Lehmann's bounds on two ¹Σg⁺ levels of Be₂⁶⁺ at R = 0.4 bohr

Two electrons move in the continuum around fixed nuclei: Be(1) and Be(2) are a distance R apart, where R = 0.4. In atomic units Ĥ = h₁ + h₂ + 1/r₁₂, with h = −∇²/2 − 4/r_Be(1) − 4/r_Be(2). Energies omit the nuclear repulsion, 16/0.4 = 40. The point group is D∞h, of whose rotations about the z axis only multiples of 45° are used to sort the states. In the sector ¹Σg⁺ (totally symmetric), the levels are E₀ ≤ E₁ ≤ …, with each multiplet counted once. Enclose the lowest few together.

Energy bounds are rounded outwards (lower ones and ρ down, upper ones up), and certified gaps are rounded up. The height above E₀ and its percentage come from the printed bounds.

The states of h below −1.61 are counted by the eigenvalues above 1 of its Birman–Schwinger kernel. Expanding that in 1300 Sturmians, with a bound on the rest, shows that eigenvalue number 31 is at most 0.927, so there are only 30: 6×σg + 4×σu + 4×πu + 2×πg + 2×δg + δu + φu. Gaussian orbitals |i⟩ approximate those, and 2×πu + σu + δg + πg + 2×σg more allow for correlation. Bounds on their residuals prove h ≥ Σ eᵢ|i⟩⟨i| − 1.61(1 − P), where P projects on all 41. These are the main ones used below, with their radius about the centre of charge and their e:

orbital | √⟨r²⟩ | e
1σg | 0.349 | −19.456
1σu | 0.555 | −10.139
2σg | 1.05 | −6.122
3σg | 1.3 | −3.687
4σg | 2.2 | −2.963
5σg | 2.7 | −2.056
6σg | 3.7 | −1.742

Without repulsion a configuration has its bare energy, the sum of its e. A state with an electron outside P is only known to lie above −19.456 − 1.61 = −21.066, a ceiling on every bound from these orbitals. Bazley's projection restores part of the repulsion: by Cauchy–Schwarz, 1/r₁₂ is at least the operator that is (Q r₁₂ Q)⁻¹ on a set Q of configurations and 0 elsewhere, so that replacement lowers every level.

Alone in Q, a configuration is lifted by 1/⟨r₁₂⟩, which is less than its true ⟨1/r₁₂⟩, while the others stay at their bare energies. The lowest few are:

sector | configuration | bare | ⟨r₁₂⟩ | bare + 1/⟨r₁₂⟩ | ⟨1/r₁₂⟩
¹Σg⁺ | (1σg)² | −19.456 − 19.456 = −38.912 | 0.4475 | −36.68 | 2.94
¹Σg⁺ | 1σg 2σg | −19.456 − 6.122 = −25.578 | 1.024 | −24.60 | 1.35
¹Σg⁺ | 1σg 3σg | −19.456 − 3.687 = −23.143 | 1.286 | −22.37 | 0.956
¹Σg⁺ | 1σg 4σg | −19.456 − 2.963 = −22.419 | 2.050 | −21.93 | 0.675
¹Σg⁺ | 1σg 5σg | −19.456 − 2.056 = −21.512 | 2.563 | −21.12 | 0.528
¹Σg⁺ | 1σg 6σg | −19.456 − 1.742 = −21.198 | 3.461 | −20.91 | 0.405
¹Σg⁺ | (1σu)² | −10.139 − 10.139 = −20.278 | 0.7032 | −18.86 | 2.00

That projection supplies a ρ ≤ Eₙ. Take the lowest n Ritz functions ψ of K correlated Gaussians, with upper bounds λ and residuals r = (Ĥ − λ)ψ. If their matrix of (Ĥ − x)(Ĥ − ρ) has k negative eigenvalues, then at least k levels lie between x and ρ, so Eₙ₋ₖ > x. That is Lehmann's bound. Even with half its kinetic energy, h is certified to stay above −29. So with T the electrons' kinetic energy and any s > 0, Ĥ + c ≥ (T + s)/2 for c = 58 + s/2. Dividing the product by Ĥ + c gives a weighted bound, in which (ρ + c)μ takes the place of ‖r‖² when x is near λ, for a certified μ ≥ 2⟨r|(T + s)⁻¹|r⟩. For comparison, "one by one" estimates the gap from applying that to single functions from the top down, each taking as its ρ the better of the result for the level above and Bazley's bound on it.

¹Σg⁺ has 8·9/2 (σg⊗σg) + 5·6/2 (σu⊗σu) + 6·7/2 (πu⊗πu) + 3·4/2 (πg⊗πg) + 3·4/2 (δg⊗δg) + 1·2/2 (δu⊗δu) + 1·2/2 (φu⊗φu) = 86 configurations. With Q made from the lowest orbitals:

orbitals | size of Q | E₀ ≥ | E₁ ≥ | E₂ ≥
1 | 1 | −36.678 | −25.578 | −23.143
2 | 2 | −36.627 | −25.578 | −23.143
4 | 3 | −36.610 | −25.578 | −23.143
5 | 5 | −36.555 | −24.549 | −23.143
7 | 10 | −36.543 | −24.543 | −22.419
13 | 14 | −36.537 | −24.543 | −22.419
18 | 28 | −36.519 | −24.501 | −22.331
30 | 49 | −36.510 | −24.489 | −22.328
35 | 62 | −36.454 | −24.476 | −22.327
41 | 86 | −36.251 | −24.360 | −22.290

Take n = 2, ρ = −22.29, s = 20 and c = 68. In brackets is each Ritz value's gap to its weighted lower bound, with both rounded outwards:

K | λ₀ | λ₁ | seconds
8 | −36.008 (0.416) | −24.234 (3.066) | 0.5
16 | −36.059 (0.091) | −24.296 (0.338) | 1.1
32 | −36.070 (0.012) | −24.305 (0.070) | 2.4
64 | −36.07154 (0.00089) | −24.3066 (0.0069) | 6.4
128 | −36.071638 (0.000083) | −24.30676 (0.00056) | 16
256 | −36.0716459 (0.0000069) | −24.306768 (0.000071) | 57

At K = 256, the certified gaps compare with the estimates from the matrix's diagonal alone:

level | ‖r‖²/(ρ − λ) | unweighted gap | μ(ρ + c)/(ρ − λ) | weighted gap | one by one
E₀ | 1.76/13.7816459 ≈ 0.13 | 0.13 | 2.07×10⁻⁶·45.71/13.7816459 ≈ 6.9×10⁻⁶ | 0.0000069 | 7.7×10⁻⁶
E₁ | 1.49/2.016768 ≈ 0.74 | 0.74 | 3.09×10⁻⁶·45.71/2.016768 ≈ 7.0×10⁻⁵ | 0.000071 | 7.0×10⁻⁵

level | leading configurations (uncertified) | best enclosure | height above E₀
E₀ | (1σg)² over 99% | [−36.0716528, −36.0716459] | —
E₁ | 1σg 2σg 97% | [−24.306839, −24.306768] | [11.7648069, 11.7648848] (±0.00033%)